Diffusion coefficient of an exclusion process whose hops depend on four neighbours

Each site of an infinite chain is empty (0) or holds a particle (1). Strings of adjacent sites change at these rates:
001000 ⇌ 000100: 5 both ways
001001 ⇌ 000101: 1 both ways
001010 ⇌ 000110: 3 both ways
001011 ⇌ 000111: 3 both ways
011000 ⇌ 010100: 3 both ways
011001 ⇌ 010101: 3 both ways
011010 ⇌ 010110: 1 both ways
011011 ⇌ 010111: 2 both ways
101000 ⇌ 100100: 1 both ways
101001 ⇌ 100101: 1 both ways
101010 ⇌ 100110: 3 both ways
101011 ⇌ 100111: 5 both ways
111000 ⇌ 110100: 3 both ways
111001 ⇌ 110101: 5 both ways
111010 ⇌ 110110: 2 both ways
111011 ⇌ 110111: 2 both ways
In equilibrium the sites are independent, and 0, 1 have probabilities 2/3, 1/3. Particles are conserved, so there is no gap: if nothing else is conserved, hydrodynamics predicts that a wave of small wave number k relaxes at the rate Dk². Bound the Green–Kubo coefficient D.

Bounds are rounded outwards (lower ones down, upper ones up). Percentages come from the printed bounds, and the one after “at least” is rounded down.

The density is 1/3, and the particle number's variance per site is χ = 2/9. By the Varadhan–Spohn formula, Dχ is the infimum of ΣPc(d + δG)². The sum is over the forward moves, of probability P, rate c and particle displacement d, and δG is the change in any weighted count G of local patterns. G = 0 gives Dχ ≤ (32/729)(5) + (16/729) + (16/729)(3) + (8/729)(3) + (16/729)(3) + (8/729)(3) + (8/729) + (4/729)(2) + (16/729) + (8/729) + (8/729)(3) + (4/729)(5) + (8/729)(3) + (4/729)(5) + (4/729)(2) + (2/729)(2) = 460/729, so D ≤ 230/81.

Upper bounds. Let N count a pattern, with * for any site. Scaling one count optimally removes b²/A, where b = ΣPc·d·δG and A = ΣPc·δG². For G = N(1*11) − N(11*1), the flux Pc splits by (d, δG) as (1, −1): 352/2187, (1, 0): 2692/6561, (1, 1): 352/6561, (1, 2): 40/6561. The distinct gains from a pattern of up to 5 sites that contains no 0, alone or less its mirror image:
G | b | A | D ≤
N(1*11) | −104/2187 | 872/6561 | 2.763
N(1**11) | 160/6561 | 1432/6561 | 2.828
N(1*111) | −104/6561 | 376/6561 | 2.820
N(1*11) − N(11*1) | −208/2187 | 1568/6561 | 2.670
N(1**11) − N(11**1) | 320/6561 | 0.2379 | 2.795
N(1*111) − N(111*1) | −208/6561 | 0.09809 | 2.794
Together, N(1*11) − N(11*1), N(1**11) − N(11**1) and N(1*111) − N(111*1) have A = [[14112,−1632,4512], [−1632,14048,3680], [4512,3680,5792]]/59049 and b = (−208/2187, 320/6561, −208/6561). The weights −A⁻¹b = (0.293, −0.235, 0.245) remove b·A⁻¹b, and give D ≤ 2.628.

Lower bounds. Take other reversible rates a, of either sign, on the same moves, such that forward minus backward rates in a window equal h(window less its last site) − h(window less its first). Then ΣPa·δG = 0 for every G, and Cauchy–Schwarz gives Dχ ≥ (ΣPad)²/Σ(Pa²/c).
With each rule padded to 6 sites, take a = 9 for 001000→000100, 6 for 001001→000101, 8 for 001010→000110, 6 for 001011→000111, 8 for 011000→010100, 5 for 011001→010101, 8 for 011010→010110, 6 for 011011→010111, 6 for 101000→100100, 3 for 101001→100101, 5 for 101010→100110, 3 for 101011→100111, 6 for 111000→110100, 3 for 111001→110101, 6 for 111010→110110, 4 for 111011→110111. Then h = 9[**1**] − 3[**1*1] − [**11*] + [**111] + 3[*1**1] − 2[*1*1*] − [*1*11] − [*11**] + [*111*] + 3[1**1*] − 3[1*1**] − [11*1*] + [111**], where brackets test a pattern. So Dχ ≥ (40/27)²/(5728/1215), and D ≥ 375/179.

Optimizing over all patterns, or all such rates, within a window:
sites | independent choices of a | D ≥ | D ≤ | seconds
2 | – | – | 2.840 | <0.01
3 | – | – | 2.840 | <0.01
4 | – | – | 2.670 | <0.01
5 | – | – | 2.628 | 0.01
6 | 4 | 2.097 | 2.545 | 0.05
7 | – | – | 2.525 | 0.1
8 | 10 | 2.336 | 2.516 | 0.8
10 | 32 | 2.424 | – | 2

So 2.424 ≤ D ≤ 2.516, a width of 3.7% of the upper bound. The uncorrelated estimate G = 0 is too high by at least 12%. With the same rates at other densities (a on 8 sites, G on 7):
density | bound from G = 0 | D ≥ | D ≤
1/19 | 4.423 | 4.364 | 4.396
1/7 | 3.665 | 3.392 | 3.528
3/5 | 2.711 | 2.349 | 2.433
9/11 | 2.646 | 2.500 | 2.531